Bosons with density-assisted hopping on the dimerized chain at filling 1/2

Each site of the infinite dimerized chain (odd and even bonds alternate) holds any number of bosons, n = b†b. A site has 1 odd bond and 1 even bond.
H = −Σ_odd K_ij − 2 Σ_even K_ij + Σ u_i, with K_ij = b_i†b_j + ½b_i†(n_i + n_j)b_j + h.c. and u = 10n(n − 1).
Bound e, the lowest energy per site at mean density ⟨n⟩ = 1/2.

Bounds and percentage ranges are rounded outwards (lower ends down, upper ends up). Gaps and other percentages come from the printed numbers.

Anderson's bound writes H as a sum of overlapping cluster Hamiltonians h, each at least its lowest level. A chemical potential handles the density: replacing u by v = u + 0.5n shifts e by 0.25. Each h conserves N = Σ n, so small N can be diagonalized (levels at or near the minimum are rounded down, to certified floors). For the tail of large N, h is bounded by a sum of one-site floors, since K_ij ≤ κ_i + κ_j with κ = ½n + n².
An odd bond has h = −K₁₂ + (1/3)(v₁ + v₂). On |1, 1⟩, |2, 0⟩ (symmetrized) it is [1/3, −3; −3, 7]. For N = 0…2 the lowest levels are 0, −0.8334, −0.818. For whole n the floor is (7/3)n² − (11/3)n ≥ 3n − 13/3 on each end, so h ≥ 3N − 26/3, which is at least 0.3333 from N = 3 on.
An even bond has 2 times the h of an odd bond.
So e ≥ −0.25 + 1/2 × (−0.8334) + 1/2 × (−1.6668) ≥ −1.501.

For the star of bonds around a site, let h be 0.51u + 0.84n at the centre, plus 0.2u + 0.23n − 0.5K for its odd neighbour, plus 0.29u + 0.6n − K for its even neighbour. For N = 0…3 the lowest levels are 0, −0.4624, −0.4618, 0.193. For whole n the floor is 3.6n² − 5.01n ≥ 3n − 4.41 on the centre, 1.5n² − 2.02n ≥ 3n − 4.04 on one tip and 1.9n² − 2.8n ≥ 3n − 4 on one tip, so h ≥ 3N − 12.45, which is at least −0.45 from N = 4 on. The stars add up to H with u replaced by u + 1.67n, so e ≥ −0.835 − 0.4624 ≥ −1.298.

Trial states bound e from above. The best Gutzwiller product of one-site states that was found has probabilities P(0), P(1), … ≈ 0.516, 0.469, 0.015, <0.001, … with |⟨b⟩| = 0.61. From its unrounded amplitudes, on-site energy 0.316 and hopping −1.363 give e ≤ −1.047. Products of clusters of 2 sites, holding all the even bonds, give −1.144. Matrix-product states of bond dimension 2, 4, 8 and 12 give −1.193, −1.211, −1.214 and −1.215.

In the table, a cluster's bonds first have equal weights within a class, each with its share of its ends. Then each u, n and bond gets its own weight. The chemical potential is optimized for every entry. Sectors up to the listed N are certified one by one, on symmetric states, which hold the lowest level by Perron–Frobenius. An asterisk means that the tail's floor is reached, so a higher N could do better. Gaps from the reweighted bounds to −1.215 are relative to T = 1.38, the size of the hopping energy in the matrix-product state.
clusters | sites | N ≤ | states in the largest sector | e ≥ (equal) | e ≥ (reweighted) | gap | seconds
bonds | 2, 2 | 24 | 13 | −1.501 | −1.501 | 21% | 0.2
stars | 3 | 5 | 21 | −1.300 | −1.298 | 6.0% | 0.1
4 consecutive sites | 4, 4 | 6 | 44 | −1.310 | −1.294 | 5.7% | 0.2
5 consecutive sites | 5 | 8 | 495 | −1.262 | −1.251 | 2.6% | 0.7
6 consecutive sites | 6, 6 | 9 | 1001 | −1.269 | −1.250 | 2.5% | 1
7 consecutive sites | 7 | 10 | 8008 | −1.248 | −1.236* | 1.5% | 7
8 consecutive sites | 8, 8 | 14 | 58200 | −1.253 | −1.234 | 1.4% | 52

Once averaged over the lattice's symmetries, a state has the same ⟨n⟩, ⟨u⟩ and ⟨K⟩ throughout each class, and reweighting exploits that. The optimum of the equally weighted 8 consecutive sites has these uncertified averages:
part | averages | its best share of the class's u or K
α: 2 sites of degree 1 | ⟨n⟩ = 0.49, ⟨u⟩ = 0.18 | 0.02
β: 2 sites of degree 2 | ⟨n⟩ = 0.52, ⟨u⟩ = 0.20 | 0.14
γ: 2 sites of degree 2 | ⟨n⟩ = 0.50, ⟨u⟩ = 0.20 | 0.24
δ: 2 sites of degree 2 | ⟨n⟩ = 0.50, ⟨u⟩ = 0.19 | 0.36
2 odd bonds α–β | ⟨K⟩ = 0.96 | 0.13
2 even bonds β–γ | ⟨K⟩ = 1.00 | 0.38
2 odd bonds γ–δ | ⟨K⟩ = 0.84 | 0.63
1 even bond δ–δ | ⟨K⟩ = 0.98 | 0.38
ε: 2 sites of degree 1 | ⟨n⟩ = 0.52, ⟨u⟩ = 0.09 | 0.01
ζ: 2 sites of degree 2 | ⟨n⟩ = 0.50, ⟨u⟩ = 0.14 | 0.03
η: 2 sites of degree 2 | ⟨n⟩ = 0.49, ⟨u⟩ = 0.15 | 0.09
κ: 2 sites of degree 2 | ⟨n⟩ = 0.49, ⟨u⟩ = 0.15 | 0.11
2 even bonds ε–ζ | ⟨K⟩ = 1.03 | 0.03
2 odd bonds ζ–η | ⟨K⟩ = 0.76 | 0.12
2 even bonds η–κ | ⟨K⟩ = 0.97 | 0.21
1 odd bond κ–κ | ⟨K⟩ = 0.75 | 0.12
After reweighting, ⟨u⟩ = 0.17 on sites, ⟨K⟩ = 0.83 on odd bonds and ⟨K⟩ = 0.99 on even bonds. Leaving the weights of n, of u or of the bonds unoptimized gives −1.242, −1.247 or −1.250. With all weights free, also making equivalent sites agree on every P(n) up to n = 4 adds nothing visible. Thus −1.234 ≤ e ≤ −1.215, and the Gutzwiller bound is too high by 12% to 14% of T.

With the hopping scaled by s, using reweighted 7 consecutive sites:
s | e ≥ | Gutzwiller e ≤ | its largest |⟨b⟩|
1/4 | −0.277 | −0.204 | 0.53
1/2 | −0.574 | −0.444 | 0.56
3/4 | −0.894 | −0.725 | 0.59
5/4 | −1.598 | −1.405 | 0.64
As e is concave in s, the true hopping energy at s = 1 is at least (−1.598 + 1.215)/0.25 = −1.532 and at most (−1.215 + 0.894)/0.25 = −1.284.